Stability against breakup of charges (−1, −1, −1, −1, +3) of masses (3, 3, 2, 2, 1) in a plane

Five point charges move in a continuous plane, with H = Σ pᵢ²/2mᵢ + Σᵢ<ⱼ qᵢqⱼ/rᵢⱼ and ħ = 1. Particles 1 to 5 have charges −1, −1, −1, −1, +3 and masses 3, 3, 2, 2, 1. E is the bottom of the spectrum, at zero total momentum, with identical particles symmetric in space. Labels such as 15 name groups of particles. Is there a bound state, and by how much?

All bounds are rounded outwards (lower ones down, upper ones up). Percentages come from the printed numbers and, except the first trial function's, are rounded down.

By the HVZ theorem the continuum starts at the lowest breakup into two fragments. A trial energy proves binding only against lower bounds on those. A fragment with no attraction counts as 0, and a pair with attraction −g/r and ν = 1/mᵢ + 1/mⱼ has −2g²/ν. Triples are bounded below by a verified local energy (Barta) or by their pairs, and quadruples by a splitting into triples. Upper bounds come from Gaussians or from their own breakups. Rounded outwards:
15, 25: g = 3, ν = 4/3, energy −13.5
35, 45: g = 3, ν = 1.5, energy −12
125: [−24.1445, −24.0552], at least 78% below its pair 15
135, 145, 235, 245: [−22.5108, −22.4250], at least 66% below its pair 15
345: [−20.9223, −20.8546], at least 73% below its pair 35
1235, 1245: [−30.4139, −28.6793]
1345, 2345: [−28.7808, −27.2600]

The breakups, up to symmetry, are:
fragments | their charges | energy
1235 + 4 | 0, −1 | [−30.4139, −28.6793]
1345 + 2 | 0, −1 | [−28.7808, −27.2600]
125 + 34 | +1, −2 | [−24.1445, −24.0552]
135 + 24 | +1, −2 | [−22.5108, −22.4250]
345 + 12 | +1, −2 | [−20.9223, −20.8546]
134 + 25 | −3, +2 | −13.5
123 + 45 | −3, +2 | −12
1234 + 5 | −4, +3 | 0
The threshold is in [−30.4139, −28.6793].

A first trial function is exp(−Σ aᵢⱼrᵢⱼ²), with a₁₅ = a₂₅ = 5.9, a₃₅ = a₄₅ = 0.57 and the rest zero. Its kinetic energy is Σaν ≈ (2 × 5.9 × 4/3 + 2 × 0.57 × 1.5) ≈ 17.44. Each ⟨1/r⟩ is √(2π/Ω), where Ω is the pair's resistance in a network of conductances aᵢⱼ: Ω₁₂ = 0.3390, Ω₁₃ = Ω₁₄ = Ω₂₃ = Ω₂₄ = 1.924, Ω₁₅ = Ω₂₅ = 0.1695, Ω₃₄ = 3.509, Ω₃₅ = Ω₄₅ = 1.754. The potential energy is 4.305 + 4 × 1.807 − 6 × 6.088 + 1.338 − 6 × 1.893 ≈ −35.02. The total, about −17.58, is 42% short of −30.4139.

Sums of such Gaussians, symmetrized and with every aᵢⱼ locally optimized as a random search adds terms, under a growing cap on their widths, give in ball arithmetic the upper bounds U. Margins are relative, and rounded down.
Gaussians | U | margin below −30.4139 | below −28.6793 (no proof) | seconds
1 | −23.15 | −23.9% | −19.3% | 0.02
4 | −28.35 | −6.79% | −1.15% | 0.1
12 | −29.53 | −2.91% | 2.96% | 0.6
35 | −29.8751 | −1.78% | 4.16% | 1.7
100 | −29.9349 | −1.58% | 4.37% | 6.0
300 | −29.9433 | −1.55% | 4.40% | 33

The best U is 1.3 below the fragments' own upper bound, but two upper bounds prove nothing. Binding stays unproved until 1235 + 4 can be shown to lie above −29.9433. A separate splitting of H into triples gives E ≥ −34.834, so the binding energy is at most 6.16.

In the last trial state (⟨1/r⟩ is rounded so as to raise the energy, and ⟨r⟩ is uncertified):
pairs | qᵢqⱼ | ⟨1/r⟩ | ⟨r⟩ | ⟨r⟩ of the pair alone
12 | +1 | 4.8485 | 0.339 | –
13, 14, 23, 24 | +1 | 3.8773 | 0.440 | –
15, 25 | −3 | 7.9635 | 0.260 | 0.222
34 | +1 | 3.1699 | 0.534 | –
35, 45 | −3 | 5.9388 | 0.371 | 0.250